Barta bounds for the 6fδ level of FBe¹²⁺ at R = 0.8

An electron in ℝ³ has H = −½Δ − 9/r_A − 4/r_B in atomic units, with A and B fixed 0.8 apart. With ξ = (r_A+r_B)/0.8 and η = (r_B−r_A)/0.8, 6fδ is ρ²e^(2iφ)f(ξ)g(η), in cylindrical ρ and φ, where f has 2 nodes and g has one node. We enclose its energy E without any integral.

Bounds are rounded outwards (lower ones down, upper ones up). Gaps come from the printed bounds.

For E = −(25/8)p², 2r_Ar_B(H−E) acts on fg as the sum of
X = −(ξ²−1)∂² − 6ξ∂ + p²(ξ²−1) − 10.4ξ and Y = −(1−η²)∂² + 6η∂ + p²(1−η²) − 4η.
X's third eigenvalue α and Y's second β grow with p and cancel at 6fδ, so α + β ≥ 0 at some p proves E ≥ −(25/8)p². Barta's inequality, applied between the nodes, keeps them within the ranges of Xf/f and Yg/g for trial functions with the right numbers of nodes. These ratios have poles unless Xf and Yg vanish at the nodes.

From below, take p = 0.865, t = (ξ−1)/(ξ+1) in [0,1), and f = (ξ+1)^(3.012) e^(−0.865ξ)h(t). Then Xf/f has the term (1.73×6.012 − 10.4)ξ ≥ 0.00076, and the rest is −14.2468 − 15.0961t − [t(1−t)²h″ + (3 + 0.564t − 7.024t²)h′]/h. Put h = (t−0.5656)(t−0.7508)exp(∫v dt) with v ≈ 0.4673 − 0.1587t, which makes Xf vanish at 0.5656 and 0.7508. That makes the rest
−6.3489 − 0.3077t + 0.9189t² − 0.8613t³ + 0.1986t⁴ − 0.0252t⁵,
whose turning and end values are −6.3489 at t = 0, −6.3811 at 0.25, −6.3646 at 0.64 and −6.4255 at 1. Adding the ξ term's 0.00076, α ≥ −6.425.
Put g = (η−0.165)exp(∫v dη) with v = ℓ + (η−0.165)(0.057), where ℓ ≈ 0.5089 has the least degree that makes Yg vanish at 0.165. Then Yg/g = 0.7482 − 4η − 0.7482η² − (1−η²)(0.3064 + 0.0569η + 0.0032η²) + 6η(0.4994 + 0.057η) − (−6.0539 − 1.0177η − 0.114η²), the last bracket coming from differentiating the factor (η−0.165). That is
6.4957 − 0.0425η + 0.0110η² + 0.0569η³ + 0.0032η⁴,
whose turning and end values are 6.4955 at η = −1, 6.5133 at −0.58, 6.4841 at 0.43 and 6.5243 at 1. So β ≥ 6.484, α + β ≥ 0.059, and E ≥ −(25/8)(0.865)² ≥ −2.339. Here and below, coefficients are shown rounded, but each step and value uses the exact ones.

From above, take p = 0.86, and f = (ξ+1)^(3.046) e^(−0.86ξ)h(t). Then Xf/f has the term (1.72×6.046 − 10.4)ξ ≤ −0.00088, and the rest is −14.3771 − 15.3701t − [t(1−t)²h″ + (3 + 0.652t − 7.092t²)h′]/h. Put h = (t−0.5701)(t−0.7533)exp(∫v dt) with v ≈ 0.5178 − 0.2130t, which makes Xf vanish at 0.5701 and 0.7533. That makes the rest
−6.6859 − 0.0633t + 0.9310t² − 1.2001t³ + 0.3113t⁴ − 0.0454t⁵,
whose turning and end values are −6.6859 at t = 0, −6.6871 at 0.04, −6.6112 at 0.60 and −6.7525 at 1. Adding the ξ term's −0.00088, α ≤ −6.612.
Put g = (η−0.165)exp(∫v dη) with v = ℓ + (η−0.165)(0.052), where ℓ ≈ 0.5089 has the least degree that makes Yg vanish at 0.165. Then Yg/g = 0.7396 − 4η − 0.7396η² − (1−η²)(0.3023 + 0.0520η + 0.0027η²) + 6η(0.5003 + 0.052η) − (−6.0639 − 1.0177η − 0.104η²)
= 6.5012 − 0.0327η − 0.0240η² + 0.0520η³ + 0.0027η⁴,
whose turning and end values are 6.4606 at η = −1, 6.5076 at −0.33, 6.4845 at 0.62 and 6.4993 at 1. So β ≤ 6.508, α + β ≤ −0.104, and E ≤ −(25/8)(0.86)² ≤ −2.311.

At p = 0.865, α's floor −6.425 becomes −8.12 with the node 0.5656 at 0.5556, −16.18 with the node 0.5656 at 0.5756, −26.37 with the node 0.7508 at 0.7408 and −10.80 with the node 0.7508 at 0.7608. At p = 0.865, β's floor 6.484 becomes 5.18 with the node 0.165 at 0.115, 5.29 with the node 0.165 at 0.215 and 6.09 without the coefficient 0.057. Without (ξ+1)^(3.012), Xf/f would fall like −5.21ξ and give no bound.

Tuning p, the nodes and the polynomials in the two exponents, of the listed degrees in t and η, gives these bounds on E. It starts from a fit to the finite-difference results below. The slack is how far the floors lie under α and β at the true p.
degrees | lower | upper | gap/(−E) | slack under α, β | time
2, 1 | −2.361 | −2.309 | 2.2% | 0.007, 0.3 | 0.1 s
2, 2 | −2.3276 | −2.3231 | 0.19% | 0.007, 0.01 | 0.1 s
3, 3 | −2.32553 | −2.32527 | 0.011% | 0.0003, 0.0004 | 80 ms
3, 4 | −2.32549 | −2.32528 | 0.0090% | 0.0003, 1×10⁻⁵ | 0.1 s
4, 5 | −2.325463 | −2.325451 | 0.00052% | 5×10⁻⁵, <10⁻⁶ | 0.1 s
5, 7 | −2.3254577 | −2.3254565 | 5.2×10⁻⁵% | 3×10⁻⁶, <10⁻⁶ | 0.2 s

Finite differences, uncertified, give E ≈ −2.32546 and α = −β ≈ −6.499, with f vanishing at t ≈ 0.568 and 0.752 and g vanishing at η ≈ 0.166.